Eight strictly correlated electrons in a three-dimensional harmonic dot

In continuous three-dimensional space, eight electrons have the angle-averaged density ρ of oscillator orbitals of unit length, with four internal states. By radial nodes and angular momentum, the occupations are 4 in (0, 0) and 4 in (0, 1). Pairs at distance d repel with w = 1/√(d² + 0.25). V is the least mean repulsion of any plan, a joint distribution of the 8 positions with density ρ.

Bounds on V are rounded outwards (lower ones down, upper ones up), and percentages come from the printed numbers unless stated otherwise.

A first bound uses only ∫r²ρ = 4·1.5 + 4·2.5 = 16. As Σ_{i<j} d² = 8Σ|r_i|² − |Σr_i|², the mean d² of the 28 pairs is at most (2/7)·16 ≈ 4.57, and since w is falling and convex in d², V is at least 28 times w at that d²: V ≥ 12.7.

Upper bounds. The mean number N(r) within r is 1, 2, … at r = 0.722, 0.942, 1.12, 1.29, 1.46, 1.66, 1.93. Cut ρ into 1600 thin shells of equal weight, deal them into 200 equally likely configurations, optimize each one's angles and rotate it at random. Placing electrons at N(r) = t, 1 + t, 2 + t, … for 0 < t < 1 gives V ≤ 14.4258, the zigzag t, 2 − t, 2 + t, 4 − t, 4 + t, … gives 14.3878, and annealing the deal gives 14.3780 (4 s).

Lower bounds. Suppose w ≥ g = u(r) + u(r′) + Σ_{l≤L} K_l(r, r′) P_l(cos θ) at all radii and mutual angles θ, where each kernel K_l is positive semidefinite. Summed over all pairs and self-pairs, its term is a sum of squared multipole moments, which average at least those of ρ (zero for l > 0). So V ≥ 7∫ρu + ½∬ρρK₀ − ½Σ∫ρK_l(r, r). A semidefinite program finds g in 18 radial splines, and interval arithmetic checks it everywhere, lowering it slightly where needed. Gaps to the best plan are relative to its repulsion:
L | unknowns | V ≥ | gap | time | g at r = r′ = 1.3
0 | 171 | 11.1386 | 23% | 5 s | 0.378
1 | 342 | 13.9657 | 2.9% | 6 s | 0.522 + 0.200 cos θ
2 | 513 | 14.3279 | 0.35% | 8 s | 0.561 + 0.255 cos θ + 0.072 P₂
3 | 684 | 14.3620 | 0.11% | 13 s | 0.579 + 0.287 cos θ + 0.109 P₂ + 0.024 P₃
4 | 855 | no gain | 0.11% | 13 s | 0.579 + 0.287 cos θ + 0.109 P₂ + 0.024 P₃
Terms of g under 0.0005 in size are left out.

So 14.3620 ≤ V ≤ 14.3780. What follows is uncertified. In the best plan, multipole fluctuations account for 5% of the unrounded gap (l = 0), 18% (l = 1), 18% (l = 2) and 5% (l = 3). The rest is any other l, w − g on the plan's pairs, and discretization.

The bound's derivative approximates the Kantorovich potential v = δV/δρ; a trap −v would balance the repulsion. The last three columns are averages over the best plan, for an electron at r and for the count within r:
r | N(r) | ρ | v − v(2.4) | outward force | distance to nearest neighbour | count's variance
0.41 | 0.20 | 0.68 | 2.43 | 0.76 | 1.3 | 0.16
0.6 | 0.60 | 0.62 | 2.25 | 1.1 | 1.3 | 0.24
0.81 | 1.36 | 0.54 | 1.99 | 1.3 | 1.3 | 0.28
0.96 | 2.10 | 0.46 | 1.78 | 1.4 | 1.3 | 0.64
1.1 | 2.89 | 0.39 | 1.58 | 1.4 | 1.4 | 1.19
1.2 | 3.48 | 0.33 | 1.44 | 1.4 | 1.4 | 0.82
1.3 | 4.09 | 0.28 | 1.29 | 1.4 | 1.4 | 0.66
1.5 | 5.23 | 0.19 | 1.01 | 1.4 | 1.4 | 0.81
1.6 | 5.74 | 0.15 | 0.879 | 1.3 | 1.4 | 0.72
1.8 | 6.59 | 0.089 | 0.626 | 1.2 | 1.5 | 0.66
2.1 | 7.41 | 0.034 | 0.289 | 1.0 | 1.7 | 0.24
2.4 | 7.80 | 0.011 | 0 | 0.89 | 2.0 | 0.16

How closely the rounded series for g follow w at r = r′ = 1.3:
θ | w | L = 1 | L = 2 | L = 4
15° | 1.655 | 0.715 | 0.872 | 0.974
30° | 1.193 | 0.695 | 0.827 | 0.903
45° | 0.898 | 0.663 | 0.759 | 0.805
60° | 0.718 | 0.622 | 0.680 | 0.698
75° | 0.602 | 0.574 | 0.598 | 0.601
90° | 0.525 | 0.522 | 0.525 | 0.525
105° | 0.471 | 0.470 | 0.466 | 0.469
120° | 0.434 | 0.422 | 0.425 | 0.432
150° | 0.391 | 0.349 | 0.385 | 0.391
180° | 0.378 | 0.322 | 0.378 | 0.377

Each program's dual is a relaxed pair distribution. In any plan 8 + 2⟨Σ_{i<j} P_l(cos θ)⟩ is a mean square, but these distributions need to keep it nonnegative only for l ≤ L:
l | L = 1 | L = 2 | L = 4 | plan
1 | 0.2 | 0.2 | 0.2 | 0.1
2 | −16 | 0.7 | 1.0 | 1.0
3 | 17 | −9 | 0.6 | 0.4
4 | 22 | 32 | 19 | 18
5 | −1.6 | 0.2 | 9 | 2.6
6 | 0.9 | 12 | 11 | 14

Some of the plan's configurations, as radii and angles from the outermost, with their repulsion before rounding:
1.8 at 0°, 1.4 at 92°, 1.3 at 92°, 1.3 at 92°, 1.3 at 95°, 1.3 at 95°, 1.2 at 179°, 0.33 at 5°: repulsion 14.9
2.6 at 0°, 1.7 at 127°, 1.5 at 116°, 1.5 at 114°, 1.1 at 66°, 1.0 at 63°, 0.93 at 53°, 0.47 at 178°: repulsion 14.2
2.3 at 0°, 1.8 at 126°, 1.6 at 118°, 1.4 at 106°, 1.1 at 74°, 0.96 at 62°, 0.86 at 54°, 0.56 at 178°: repulsion 14.3
2.2 at 0°, 1.9 at 128°, 1.6 at 114°, 1.4 at 103°, 1.1 at 77°, 0.96 at 66°, 0.76 at 51°, 0.64 at 179°: repulsion 14.3
2.1 at 0°, 1.9 at 125°, 1.8 at 119°, 1.3 at 96°, 1.2 at 84°, 0.85 at 61°, 0.77 at 55°, 0.70 at 179°: repulsion 14.3